The equation of state of the infinite-U Hubbard model on a chain with four-rings, hexagons and five sites per cell

Spin-½ electrons move on an infinite one-dimensional lattice with sites A, B, C, D and E in each cell, and the operators c are projected so that no site is doubly occupied. Each cell's bonds, with the far end's cell offset in brackets, are of four types:
  α: A–B, B–C
  β: A–D, C–D
  γ: D–E, E–D(1)
  δ: B–A(1), C–B(1)
Coordination numbers are 3 for A and C, 4 for B and D, and 2 for E.

  H = −Σ_bonds t T_ij,

with T_ij = Σ_σ (c†_iσ c_jσ + h.c.) and n_i = n_i↑ + n_i↓. Here t = 1. Let e(n) be the ground-state energy per site at n electrons per site. What do bounds on it prove about the chemical potential, the charge gap at n = 3/5 and phase separation?

Bounds are rounded outwards (lower ones down, upper ones up), and the lines' intercepts down. Percentages come from the printed numbers.

Lower bounds come from Anderson's argument. In a symmetry-averaged state equivalent terms have equal means, so one cell of H − μ Σ n_i has the same mean as any cluster operator h with the same total coefficient for each type of term. That mean is at least the lowest level of h over all particle numbers. The equivalent sites are A ~ C. The coefficients are optimized on the sites B0 C0 D0 E0 B1, and then on B0 C0 D0 E0 A1 B1 C1 D1 E1, there with T_ij and S_i·S_j allowed on further pairs (S_i the spin at i), in 3 s a point. Sites are named by position, so B1 is site B of cell 1. Upper bounds are from matrix-product states of bond dimension up to 56. The gap between the two is given relative to the energy that the upper bound gains over uncorrelated sites, filled at random. These have energy 0.

At n = 3/5, with sites numbered from 1 as listed, the coefficients on five sites, at μ = 1.19, round to
  h = −2 T_12 − 2 T_23 − 2 T_34 − 2 T_25 − 2.38 n_2 − 0.6 n_1 − 0.59 n_5 − 1.19 n_3 − 1.19 n_4.
With 0, 1, 2, … electrons the lowest levels are about 0.00, −5.33, −8.07, −8.750, −8.18, −5.95. The proved minimum gives e ≥ [−8.7502 + 1.19 × 3]/5 ≥ −1.037.

The table's other lower bounds, including all those on 9 sites, come from separate certificates that are not shown. Unless stated otherwise, what follows uses the better lower bound in each row. Each certificate holds at every density, as a line of slope μ below e(n).
n | lower bound, 5 sites | lower bound, 9 sites | upper bound | gap | the better bound's line
1/10 | −0.334 | −0.334 | −0.312 | 7.1% | −0.001 − 3.335n
1/5 | −0.661 | −0.601 | −0.545 | 10% | −0.093 − 2.54n
3/10 | −0.856 | −0.751 | −0.683 | 10% | −0.419 − 1.107n
2/5 | −1.037 | −0.848 | −0.767 | 11% | −0.556 − 0.73n
1/2 | −1.061 | −0.878 | −0.787 | 12% | −0.876 − 0.005n
3/5 | −1.037 | −0.852 | −0.768 | 11% | −1.272 + 0.7n
7/10 | −0.856 | −0.745 | −0.669 | 11% | −1.813 + 1.525n
4/5 | −0.661 | −0.567 | −0.518 | 9.5% | −2.259 + 2.114n
9/10 | −0.334 | −0.334 | −0.302 | 11% | −3.336 + 3.335n
Exactly, e(0) = 0.

Since e is convex, its slopes on either side of n lie between those of any chords to a lower and a higher density. The best chords give:
  n = 1/10: μ ≥ (−0.334 − 0)/0.1 ≥ −3.34 and μ ≤ (−0.545 + 0.334)/0.1 ≤ −2.11
  n = 1/5: μ ≥ (−0.601 + 0.312)/0.1 ≥ −2.89 and μ ≤ (−0.767 + 0.601)/0.2 ≤ −0.83
  n = 3/10: μ ≥ (−0.751 + 0.545)/0.1 ≥ −2.06 and μ ≤ (−0.787 + 0.751)/0.2 ≤ −0.18
  n = 2/5: μ ≥ (−0.848 + 0.545)/0.2 ≥ −1.52 and μ ≤ (−0.768 + 0.848)/0.2 ≤ 0.40
  n = 1/2: μ ≥ (−0.878 + 0.683)/0.2 ≥ −0.98 and μ ≤ (−0.669 + 0.878)/0.2 ≤ 1.05
  n = 3/5: μ ≥ (−0.852 + 0.767)/0.2 ≥ −0.43 and μ ≤ (−0.518 + 0.852)/0.2 ≤ 1.67
  n = 7/10: μ ≥ (−0.745 + 0.768)/0.1 ≥ 0.23 and μ ≤ (−0.302 + 0.745)/0.2 ≤ 2.22
  n = 4/5: μ ≥ (−0.567 + 0.669)/0.1 ≥ 1.02 and μ ≤ (−0.302 + 0.567)/0.1 ≤ 2.65
  n = 9/10: μ ≥ (−0.334 + 0.518)/0.1 ≥ 1.84
The charge gap at n = 3/5, the jump of the slope, is at most 1.67 + 0.43 = 2.1. Chords cannot show that it is positive.

If two densities coexist, e is linear between them. That rules out these pairs, and any that enclose them:
  0 and 1/5: mixed with weights 1/2 and 1/2, they have energy at least −0.301, but e(1/10) ≤ −0.312;
  1/10 and 3/10: mixed with weights 1/2 and 1/2, they have energy at least −0.543, but e(1/5) ≤ −0.545;
  1/5 and 3/5: mixed with weights 1/2 and 1/2, they have energy at least −0.727, but e(2/5) ≤ −0.767;
  3/10 and 7/10: mixed with weights 1/2 and 1/2, they have energy at least −0.748, but e(1/2) ≤ −0.787;
  2/5 and 4/5: mixed with weights 1/2 and 1/2, they have energy at least −0.708, but e(3/5) ≤ −0.768;
  3/5 and 9/10: mixed with weights 1/3 and 2/3, they have energy at least −0.507, but e(4/5) ≤ −0.518.

At a given μ the density minimizes e − μn. A line a + sn and a trial value Φ of e − μn then require a + (s − μ)n ≤ Φ.
  At μ = −2 the state with n = 1/5 reaches −0.145, so n ≥ (−0.145 + 0.001)/(−3.335 + 2) ≥ 0.10 and n ≤ (−0.145 + 0.419)/(−1.107 + 2) ≤ 0.31.
  At μ = −0.5 the state with n = 2/5 reaches −0.567, so n ≥ (−0.567 + 0.419)/(−1.107 + 0.5) ≥ 0.24 and n ≤ (−0.567 + 1.272)/(0.7 + 0.5) ≤ 0.59.
  At μ = 0.5 the state with n = 3/5 reaches −1.068, so n ≥ (−1.068 + 0.556)/(−0.73 − 0.5) ≥ 0.41 and n ≤ (−1.068 + 1.813)/(1.525 − 0.5) ≤ 0.73.
  At μ = 2 the state with n = 4/5 reaches −2.118, so n ≥ (−2.118 + 1.272)/(0.7 − 2) ≥ 0.65 and n ≤ (−2.118 + 3.336)/(3.335 − 2) ≤ 0.92.